A particle in a heptomino

· · A · ·
B C D E F
· · G · ·

A to G are unit squares. Bound the lowest eigenvalue λ of the continuum −∇² in the lettered region, with ψ = 0 on its walls. Where is the coarse lower bound's slack?

Bounds are rounded outwards (lower ones down, upper ones up). Gaps come from the printed bounds.

Enlarging the region lowers λ, so the enclosing 5×3 box gives λ ≥ π²(1/25 + 1/9) ≥ 1.491. Rounding it into a disc of the same area 7 also lowers it (Faber–Krahn), so λ ≥ 2.4048²π/7 ≥ 2.595. Along a wall-to-wall chord of length ℓ, the kinetic energy is at least π²/ℓ² per unit probability. Summed over the axis-parallel chords through a point, 1/ℓ² is 1/25 + 1/9 = 34/225 in D; 1/25 + 1 = 26/25 in B, C, E and F; 1/9 + 1 = 10/9 in A and G. So λ ≥ 34π²/225 ≥ 1.491.

The inscribed 5×1 rectangle BCDEF gives λ ≤ 26π²/25 ≤ 10.27. A better trial state mixes the normalized ground states of two rectangles, each extended by zero: u₁ on BCDEF (5×1, level 10.27) and u₂ on ADG (1×3, level 10.97). Where they overlap, (∫uᵢuⱼ, ∫∇uᵢ·∇uⱼ) is (0.404, 0.603) for u₁u₂. These are rounded to the safe side, and ψ = 10u₁ + 9u₂ has ∫ψ² ≥ 253.72 and ∫|∇ψ|² ≤ 2024.11, so λ ≤ 7.978.

Hersch's method gives each shared edge its own number p, and adds p∫ψ² over that edge to the energy on one side and −p∫ψ² on the other, which changes nothing in total. Each square then separates into intervals with these Robin coefficients at their ends (∞ at walls), and λ is at least the lowest square's level. The table gives each interval's two coefficients and its ground state, with rounded constants and coordinates measured within the square, and adds up the exact levels, each rounded down.

square | x ends: ground state | y ends: ground state | level ≥
A | (∞, ∞): sin(πx) | (−2, ∞): sinh(1.92(1−y)) | 9.86 − 3.67 = 6.19
B | (∞, −2): sinh(1.92x) | (∞, ∞): sin(πy) | −3.67 + 9.86 = 6.19
C | (2, −2): exp(2x) | (∞, ∞): sin(πy) | −4.00 + 9.86 = 5.86
D | (2, 2): cos(1.72x − 0.86) | (2, 2): cos(1.72y − 0.86) | 2.96 + 2.96 = 5.92
E | (−2, 2): exp(−2x) | (∞, ∞): sin(πy) | −4.00 + 9.86 = 5.86
F | (−2, ∞): sinh(1.92(1−x)) | (∞, ∞): sin(πy) | −3.67 + 9.86 = 6.19
G | (∞, ∞): sin(πx) | (∞, −2): sinh(1.92y) | 9.86 − 3.67 = 6.19

Hence λ ≥ 5.86, set by C and E. Subdividing tightens this. Each row below uses the optimal p on its grid for the lower bound, and Rayleigh–Ritz with piecewise biquadratic functions for the upper one. Graded parts grow as 1:3:5:… from both ends.

parts per side | numbers p | functions | lower | upper | gap/upper | time
1 | 6 | 13 | 5.95 | 6.77 | 12% | 8 ms
2 equal | 40 | 81 | 5.95 | 6.71 | 11% | 10 ms
4 equal | 192 | 385 | 6.23 | 6.63 | 6.0% | 30 ms
8 equal | 832 | 1665 | 6.41 | 6.60 | 2.9% | 70 ms
8 graded | 832 | 1665 | 6.495 | 6.576 | 1.2% | 70 ms
16 graded | 3456 | 6913 | 6.548 | 6.572 | 0.37% | 0.3 s

The certificate's 5.86 closes 82% of the gap between Faber–Krahn's 2.595 and the upper bound 6.572.

With undivided squares, the best p makes all 7 levels equal, and their Lagrange multipliers act as probabilities. On the best trial state the 7 inequalities have a total slack of 6.572 − 5.95 ≈ 0.62. The shares, uncertified, are:

square | multiplier | trial probability | slack
D | 66.2% | 68.4% | 78.0%
C, E (each) | 8.9% | 8.4% | 5.6%
A, G (each) | 7.8% | 7.2% | 5.4%
the other two together | 0.3% | 0.4% | <0.1%
sum as rounded | 99.9% | 100.0% | 100.0%